A two-dimensional acceptor with heavy–light hole mixing

In effective atomic units H = ½p² + 0.25[(p_x² − p_y²)σ_x + 2p_xp_yσ_y] − ½σ_z − 1/r, with Pauli matrices σ for the two hole subbands. Enclose E, the lowest level with F_z = L_z + σ_z = 3, in the 2D continuum.

Bounds are rounded outwards (lower ones down, upper ones up), and each ε up to which W ≥ 0 is proved is rounded down. Gaps and percentages come from the printed numbers.

The bands' inverse masses are 0.5 and 1.5. At p = 0 the states σ_z = 1, −1 have energies −0.5 and 0.5, so the lowest edge is E₀ = −0.5. The kinetic energy is ½p·Gp for a 4×4 matrix G, whose symmetric choice has eigenvalues 0, 1 (×2) and 2. The momenta commute, so ½iε_abσ_z can be added to G_ab for free, which makes them 0.5 (×3) and 2.5.

The kinetic energy is at least 0.25p², and the sector's lowest Coulomb level has n = 5/2, so E ≥ −1/(2·0.5·2.5²) − 0.5 ≥ −0.66000. From above, the trial function r² e^(−λr) with n, m, spin = 5/2, 2, ↑ has ⟨H⟩ = 0.5λ² − 0.4λ − 0.5, and λ = 0.4 gives E ≤ −0.58.

To prove E ≥ ε, show that H − ε has no negative eigenvalue. For a share t of the kinetic energy, write H − ε = [t(p² + λ²)/2 − 1/r] + W. The bracket is diagonal in the Sturmians, which are Coulomb functions with the common exponent λ and ⟨1/r⟩ = 1. Its entries are tλn − 1, with n = radial nodes + |m| + ½, so only the first few are negative. W is a sum of squares ‖Xψ‖². Projecting each Xψ on a few Sturmians can only lower it, and leaves a finite matrix (Bazley–Fox).

Take t = 0.49, λ = 0.69 and ε = −0.61665, so that W = ½p·(G − 0.49)p + diag(0.0000055, 1.0000055). Drop the last term, which is positive. Let c₁ to c₈ be ψ's coefficients on (n, m, spin) = (5/2, 2, ↑), (7/2, 2, ↑), (9/2, 2, ↑), (9/2, 4, ↓), (11/2, 2, ↑), (11/2, 4, ↓), (13/2, 2, ↑), (13/2, 4, ↓). The bracket is nonnegative on all others, and on these it gives
  −0.15475c₁² + 0.18335c₂² + 0.52145c₃² + 0.52145c₄² + 0.85955c₅² + 0.85955c₆² + 1.19765c₇² + 1.19765c₈².
Projected on n ≤ 11/2, the term in p·(G − t)p adds
  0.4347(c₁ + 0.4152c₂ − 0.08316c₃ − 1.307c₄ − 0.1553c₅ − 0.5325c₆ − 0.07984c₇ − 0.2165c₈)²
  + 0.4901(c₂ + 0.4216c₃ + 0.07811c₄ − 0.3739c₅ − 1.282c₆ − 0.1923c₇ − 0.5214c₈)²
  + 0.4497(c₃ + (25√7/357)c₄ + 0.009580c₅ + 0.002711c₆ − 0.4561c₇ − 1.237c₈)²
  + 0.03004(c₄ + 0.2550c₆ − 0.03502c₈)²
  + 0.01030(c₅ + (25√3/153)c₆ + (√2/2)c₇ + 0.6328c₈)²
  + 0.02614(c₆ + (√5/5)c₈)²
  + 0.003450(c₇)²
  + 0.02043(c₈)².
The sum has the diagonal 0.280, 0.748, 1.06, 1.31, 0.949, 1.82, 1.32, 2.07. Eliminating c₈ down to c₁ gives the pivots 2.07, 1.27, 1.74, 0.906, 1.27, 0.809, 0.427, 0.019. With no negative pivots, E ≥ −0.61665.

Now every square is projected on n ≤ N + 1. The upper bound is Rayleigh–Ritz's on n ≤ N, with its own λ, and both are checked in interval arithmetic.
N | functions | λ | t | lower | upper | gap/binding | seconds, given λ
5/2 | 1 | 0.7 | 0.47 | −0.616 | −0.5800 | 0.43 | 0.06
7/2 | 2 | 0.65 | 0.41 | −0.5872 | −0.5800 | 0.087 | 0.05
9/2 | 4 | 0.65 | 0.39 | −0.5842 | −0.58246 | 0.021 | 0.05
13/2 | 8 | 0.65 | 0.39 | −0.583149 | −0.583009 | 0.0017 | 0.05
17/2 | 12 | 0.8 | 0.25 | −0.5830755 | −0.583056 | 2.3e-4 | 0.06
23/2 | 18 | 0.8 | 0.25 | −0.5830685 | −0.58306676 | 2.1e-5 | 0.06
31/2 | 26 | 1 | 0.16 | −0.583067319 | −0.583067191 | 1.5e-6 | 0.06
43/2 | 38 | 1.2 | 0.11 | −0.5830672367 | −0.5830672294 | 8.8e-8 | 0.06
The binding energy obeys 0.0830672294 ≤ E₀ − E ≤ 0.0830672367, and relative gaps use its lower end. The earlier lower bounds fall short of the best upper one by 93% (heaviest mass) and 40% (the worked projection).

At N = 23/2 and λ = 0.8, a small t leaves more Sturmians with tλn < 1, and a large t makes W ≥ 0 fail sooner:
t | 1/(tλ) | W ≥ 0 is proved up to ε = | lower
0.03 | 41.7 | −0.50960 | none found
0.06 | 20.8 | −0.51920 | none found
0.1 | 12.5 | −0.53200 | −0.5830696
0.25 | 5.00 | −0.58000 | −0.5830685
0.37 | 3.38 | −0.61840 | −0.6185

The best Ritz function's moments (uncertified), with the first trial's in brackets, are ⟨1/r⟩ ≈ 0.172 (0.160), ⟨r⟩ ≈ 7.06 (7.50), ⟨p²⟩ ≈ 0.186 (0.160) and ⟨σ_z⟩ ≈ 0.994 (1.00). The weights of abs(m) = 2 and 4 are 0.9971 and 0.0029.

Other levels, bounded the same way:
sector | level | lower | upper | level − E ≥ | ≤
F_z = 1 | 1 | −2.96637 | −2.96604 | −2.38331 | −2.38297
F_z = 0 | 1 | −0.761655 | −0.761642 | −0.178588 | −0.178574
F_z = 2 | 1 | −0.745966 | −0.745964 | −0.162899 | −0.162896

Varying the coefficient of −σ_z:
coefficient of −σ_z | E₀ | binding at least | at most
0 | 0 | 0.112816 | 0.112820
0.25 | −0.25 | 0.085854 | 0.085857
0.5 | −0.5 | 0.083067 | 0.083068
1 | −1 | 0.081565 | 0.081567
2 | −2 | 0.080790 | 0.080792